Exactly solvable pieces for the SU(3) Heisenberg model on the line graph of the hyperkagome lattice, J = (1/2, 1, 1)

SU(3) spins, each with three colours, sit on the infinite line graph of the hyperkagome lattice (a site on each of its bonds, with two sites joined if those bonds meet). Its 3D cell has twelve sites (A1 to A12), and A7(0,0,−1) is A7 shifted by (0,0,−1) cells. Each cell's 36 bonds form three symmetry classes:
class 1, J₁ = 1/2: A1–A2, A1–A4, A2–A4, A3–A6, A3–A8, A5–A9, A5–A11, A6–A8, A7–A10, A7–A12, A9–A11, A10–A12 (making triangles)
class 2, J₂ = 1: A1–A3, A1–A7(0,0,−1), A2–A8, A2–A11, A3–A7, A4–A5, A4–A12(0,0,−1), A5–A12(0,−1,−1), A6–A9(−1,0,0), A6–A10, A8–A11(−1,0,0), A9–A10(0,−1,−1) (making chains)
class 3, J₃ = 1: A1–A8, A1–A12(0,0,−1), A2–A3, A2–A5, A3–A10, A4–A7(0,0,−1), A4–A11, A5–A10(0,−1,−1), A6–A7, A6–A11(−1,0,0), A8–A9(−1,0,0), A9–A12(0,−1,−1) (making chains)
H = Σ J Pᵢⱼ counts each bond once, and Pᵢⱼ swaps two sites' colours. Bound the ground-state energy per site, e.

Decimal bounds are rounded outwards (lower ones down, upper ones up). Gaps and percentages come from the printed numbers.

Let pₖ be the mean of ⟨P⟩ over class k. The classes have 1, 1 and 1 bonds per site, so e = (1/2)p₁ + p₂ + p₃. An operator inequality on a small piece, averaged over its symmetry copies, constrains p₁, p₂ and p₃ in any state. Minimizing e under such constraints gives a lower bound. A piece's sites are numbered as listed. The sum C of all swaps within a set equals Σ (column − row) over the boxes of its Young diagram, which has at most three rows, and subsets' diagrams combine by the Littlewood–Richardson rule. Diagrams are given by row lengths, in the order of the C terms.

Single bonds allow −1 ≤ p₁, p₂, p₃ ≤ 1, so e ≥ −5/2, with the optimum p = (−1, −1, −1).

Stars.
(a) On the four-arm star {A1, A3, A8, A7(0,0,−1), A12(0,0,−1)}, P₁₂+P₁₃+P₁₄+P₁₅ = C(1…5) − C(2…5) has minimum −2, at [2,2,1] [2,2] (C = −2, 0) and [3,1,1] [3,1] (C = 0, 2), and next −1, at [4,1] [4] (C = 5, 6). Its bonds 1–2, 1–4 (class 2) and 1–3, 1–5 (class 3) give 2p₂ + 2p₃ ≥ −2, which the last optimum's −4 violates.
(b) On the six-arm star {A1, A2, A3, A4, A8, A7(0,0,−1), A12(0,0,−1)}, P₁₂+P₁₃+P₁₄+P₁₅+P₁₆+P₁₇ = C(1…7) − C(2…7) has minimum −2, at [3,3,1] [3,3] (C = 1, 3), [4,2,1] [4,2] (C = 3, 5) and [5,1,1] [5,1] (C = 7, 9), and next −1. Its bonds 1–2, 1–4 (class 1), 1–3, 1–6 (class 2) and 1–5, 1–7 (class 3) give 2p₁ + 2p₂ + 2p₃ ≥ −2, which the last optimum's −6 violates.
By (a) and (b), e = (1/4)(2p₂ + 2p₃) + (1/4)(2p₁ + 2p₂ + 2p₃) ≥ −1/2 − 1/2 = −1, now at p = (0, 0, −1).

Simplices.
(c) On the tetrahedron {A1, A2, A3, A8}, P₁₂+P₁₃+P₁₄+P₂₃+P₂₄+P₃₄ = C(1…4) has minimum −2, at [2,1,1], and next 0, at [2,2]. Its bonds 1–2, 3–4 (class 1), 1–3, 2–4 (class 2) and 1–4, 2–3 (class 3) give 2p₁ + 2p₂ + 2p₃ ≥ −2, which the last optimum's −2 just meets.
They gain nothing, as p = (0, 0, −1) still satisfies both inequalities kept for these pieces. The other is 3p₁ ≥ −3, from equal weights on the triangle {A1, A2, A4}.

Complete multipartite pieces gain nothing, as p = (0, 0, −1) still satisfies all 5 inequalities kept for these pieces, which aren't listed here.

Pieces with weighted inner bonds.
(d) On the 5-site piece {A1, A7(0,0,−1), A2, A3, A8}, 3(P₁₂+P₁₃+P₁₄+P₁₅) + 2(P₃₄+P₃₅+P₄₅) = 3C(1…5) − 3C(2…5) + 2C(3…5) has minimum −6, at [2,2,1] [2,1,1] [1³] (C = −2, −2, −3), [2,2,1] [2,2] [2,1] (C = −2, 0, 0) and [3,1,1] [3,1] [2,1] (C = 0, 2, 0), and next 0. Its bonds 1–3, 4–5 (class 1), 1–2, 1–4, 3–5 (class 2) and 1–5, 3–4 (class 3), counted with their weights, give 5p₁ + 8p₂ + 5p₃ ≥ −6, which the last optimum's −5 satisfies.
(e) The 5-site piece {A1, A12(0,0,−1), A2, A3, A8} has the levels of (d). Its bonds 1–3, 4–5 (class 1), 1–4, 3–5 (class 2) and 1–2, 1–5, 3–4 (class 3), counted with their weights, give 5p₁ + 5p₂ + 8p₃ ≥ −6, which the last optimum's −8 violates.
By (a), (d) and (e), e = (7/40)(2p₂ + 2p₃) + (1/20)(5p₁ + 8p₂ + 5p₃) + (1/20)(5p₁ + 5p₂ + 8p₃) ≥ −7/20 − 3/10 − 3/10 = −19/20, now at p = (1/10, −1/2, −1/2).

Trial states give upper bounds.
A group of n sites, antisymmetrized in n colours, has P = −1 inside. Between groups of n and m sites with s colours in common, ⟨P⟩ = s/(nm).
Colour {A1, A8} with 1,2, {A2, A3} with 2,3, {A4, A11} with 1,3, {A5, A10(0,−1,−1)} with 1,2, {A6, A7} with 1,3 and {A9, A12(0,−1,−1)} with 2,3, and repeat in every cell. Then p₁ = 1/4, p₂ = 1/4 and p₃ = (6 × (−1) + 4 × 1/4 + 2 × 1/2)/12 = −1/3, so e ≤ 1/24 < 0.0417.
Colour {A1, A2, A8} with 1,2,3, {A3, A6, A7} with 1,2,3, {A4, A5, A11} with 1,2,3 and {A9, A10(0,−1,−1), A12(0,−1,−1)} with 1,2,3, and repeat in every cell. Then p₁ = (4 × (−1) + 8 × 1/3)/12 = −1/9, p₂ = (4 × (−1) + 8 × 1/3)/12 = −1/9 and p₃ = (4 × (−1) + 8 × 1/3)/12 = −1/9, so e ≤ −5/18 < −0.2777.
Random colours have e = 5/6, and the second state gains 10/9 on that.

Each row keeps the pieces above it, except in the last column. Gaps run from the exact fractions above to the −5/18 of the second state, relative to that gain.
pieces added | inequalities kept for these pieces (the strongest for each left side) | e ≥ | gap | e ≥ from these and single bonds
single bonds | 6 | −2.5000 | 200% | −2.5000
stars | 16 | −1.0000 | 65% | −1.0000
simplices | 2 | −1.0000 | 65% | −1.5000
complete multipartite pieces | 5 | −1.0000 | 65% | −1.2500
pieces with weighted inner bonds | 51 | −0.9500 | 61% | −1.0455
The last column also rests on:
  2p₂ + 2p₃ ≥ −2, from equal weights on the square {A1, A2, A3, A8} (opposite corners first)
  2p₁ + p₂ + p₃ ≥ −2, from equal weights on the square {A1, A2, A3, A4} (opposite corners first)
  −p₁ + 2p₂ + 2p₃ ≥ −3, from weights 2 (1–2, 1–3) and −1 (2–3) on the triangle {A1, A3, A8}
  for simplices, e = (1/2)p₂ + (1/2)p₃ + (1/4)(2p₁ + 2p₂ + 2p₃) ≥ −1/2 − 1/2 − 1/2 = −3/2
  for complete multipartite pieces, e = (3/8)(2p₂ + 2p₃) + (1/4)(2p₁ + p₂ + p₃) ≥ −3/4 − 1/2 = −5/4
  for pieces with weighted inner bonds, e = (7/66)(−p₁ + 2p₂ + 2p₃) + (2/33)(5p₁ + 8p₂ + 5p₃) + (2/33)(5p₁ + 5p₂ + 8p₃) ≥ −7/22 − 4/11 − 4/11 = −23/22
Of the inequalities kept in all rows together, 65 aren't printed above, as no bound in the table needs them.

So −0.9500 ≤ e ≤ −0.2777. The second state leaves slack 14/9 in (a), 4 in (d) and 4 in (e). Multiplied by 7/40, 1/20 and 1/20, that is 40%, 30% and 30% of the gap of 121/180.

Varying J₃ alone also uses:
  p₁ + 2p₂ ≥ −2, from equal weights on the three-arm star {A1, A2, A3, A7(0,0,−1)}
The bound is then a broken line:
J₃ | optimal p | e ≥
0 to 1/2 | (0, −1, 2/5) | −1 + (2/5)J₃
1/2 to 7/10 | (2/5, −1, 0) | −4/5
7/10 to 13/10 | (1/10, −1/2, −1/2) | −9/20 − (1/2)J₃
13/10 to 2 | (2/5, 0, −1) | 1/5 − J₃